Lower bounds from smaller clusters, for a biexciton with hole masses 20 and 1 and electron masses 20 and 1

Four point charges move in continuous three-dimensional space, with H = Σ pᵢ²/2mᵢ + Σᵢ<ⱼ qᵢqⱼ/rᵢⱼ and ħ = 1. Particles 1 to 4 have charges +1, −1, +1, −1 and masses 20, 20, 1, 1. E is the bottom of the spectrum, at zero total momentum. Labels such as 12 name groups of particles. Bound E by splitting H.

Bounds are rounded outwards (lower ones down, upper ones up). Gaps, and percentages of them, come from the printed numbers.

If H is split into pieces, E is at least the sum of their ground energies. An attraction −g/r with kinetic energy νk²/2, where the momentum k is conjugate to the separation, has the ground energy −g²/(2ν). An isolated pair has ν = 1/mᵢ + 1/mⱼ:
attracting pairs | g | ν | energy alone
12 | 1 | 0.1 | −5
14, 23 | 1 | 1.05 | −10/21
34 | 1 | 2 | −0.25

Drop the repulsions (13, 24) and divide each particle's kinetic energy equally among its attractions. Rounded down, the pairs get ν₁₂ = 0.05; ν₁₄ = ν₂₃ = 0.525; ν₃₄ = 1, so E ≥ −½[1/0.05 + 2 × 1/0.525 + 1/1] ≥ −12.405. Better, particle 1 gives all to 12; 2 gives all to 12; 3 gives 0.67 to 23 and 0.33 to 34; 4 gives 0.67 to 14 and 0.33 to 34. Then ν₁₂ = 0.1; ν₁₄ = ν₂₃ = 0.67; ν₃₄ = 0.66, and E ≥ −½[1/0.1 + 2 × 1/0.67 + 1/0.66] ≥ −7.251.

At zero total momentum p₁ can be eliminated, and any combination Σcₙpₙ with cⱼ − cᵢ = 1 (and c₁ = 0) is conjugate to the separation of i and j. A semidefinite program picks
k₁₂ = p₂ + 0.544p₃ + 0.456p₄, ν₁₂ = 0.0998
k₁₄ = 0.008p₂ + 0.181p₃ + p₄, ν₁₄ = 0.762
k₂₃ = −0.008p₂ + 0.992p₃ + 0.173p₄, ν₂₃ = 0.762
k₃₄ = −0.001p₂ − 0.5p₃ + 0.5p₄, ν₃₄ = 0.975
To three decimals, Σνk² is 0.1p₂² + 1.048p₃² + 1.049p₄² + 0.1p₂·p₃ + 0.1p₂·p₄ + 0.099p₃·p₄, and twice the kinetic energy is 0.1p₂² + 1.05p₃² + 1.05p₄² + 0.1p₂·p₃ + 0.1p₂·p₄ + 0.1p₃·p₄. Unrounded, the latter minus the former is positive semidefinite. So E ≥ −½[1/0.0998 + 2 × 1/0.762 + 1/0.975] ≥ −6.836.

A triple can also keep part of a repulsion. Each takes a positive part of the kinetic form, which fixes its three ν (rounded here, with their shares of the isolated values; the rest of each is spent in triples that lack that pair). Its energy is at least inf (hφ)/φ for its Hamiltonian h and any φ > 0 (Barta). Here log φ is a polynomial of 255 terms in compactified distances, and Bernstein expansions verify the infimum. With optimized shares:
124 (and likewise 123): potential −0.5/r₁₂ − 0.89/r₁₄ + 0.88/r₂₄, with ν₁₂ = 0.05000 (50%), ν₁₄ = 0.22811 (22%), ν₂₄ = 0.15164 (14%). Its pair 12 alone would have −2.500, and the triple is above −2.5043.
234 (and likewise 134): potential −0.11/r₂₃ − 0.5/r₃₄ + 0.12/r₂₄, with ν₂₃ = 0.4522 (43%), ν₃₄ = 1.0000 (50%), ν₂₄ = 0.2181 (21%). Its pair 34 alone would have −0.1250, and the triple is above −0.1252.
So E ≥ −2 × 2.5043 − 2 × 0.1252 ≥ −5.259.

Alternatively, keep all six forces. At each distance R of its nuclei, a hydrogen molecule's electrons lie above the clamped curve W(R), which includes 1/R and is bounded below separately. Let −ε(s) be the resulting lower bound on the nuclear motion sk²/2 + W, so that ε(0) = 1.1746. Let 2 and 4 play the molecule's electrons, with an inverse mass of at least a = 0.05, and keep only the relative motion of 1 and 3, whose inverse masses, rounded down, add up to ν = 1.05. Scaling gives s = ν/a ≥ 21, and E ≥ −ε/a = −1.0118/0.05 ≥ −20.236. Better, give a share θ of the whole potential to this molecule, with a = 0.05, and the rest to a second, of opposite charges, in which 1 and 3 play the electrons, with inverse mass b = 0.05. What is left lets the nuclei vibrate with s = (1.05 − 2b)/a ≥ 19 and (1.05 − 2a)/b ≥ 19. So E ≥ −1.0118θ²/a − 1.0118(1 − θ)²/b, whose maximum, near θ = 0.500, is at least −10.118. The value ε = 1.0118 isn't set by the well, but is all that is proved about W beyond R = 170.

From above, the separately calculated fragments 12 + 34 give E ≤ −5.250, which 200 correlated Gaussians don't improve. Relative to that energy:
pieces | E ≥ | gap | seconds
pairs, equal shares | −12.405 | 136% | –
pairs, tuned shares | −7.251 | 38% | –
pairs, mixed momenta | −6.836 | 30% | 0.06
triples | −5.259 | 0.17% | 52
one hydrogen molecule | −20.236 | 285% | –
two hydrogen molecules | −10.118 | 93% | –
Thus −5.259 ≤ E ≤ −5.250, from the row for triples. Triples close 99% of the gap that pairs leave.

The rest is uncertified. The triples' own trial energies add up to −5.250, so all of their gap could come from bounding them, and not from the splitting. With the repulsions dropped, the best triples would give about −6.77. The last column is the loss, relative to |E|, of the best splitting without that triple and its copies.
triple | loss without it
124 (×2) | 14%
234 (×2) | under 0.5%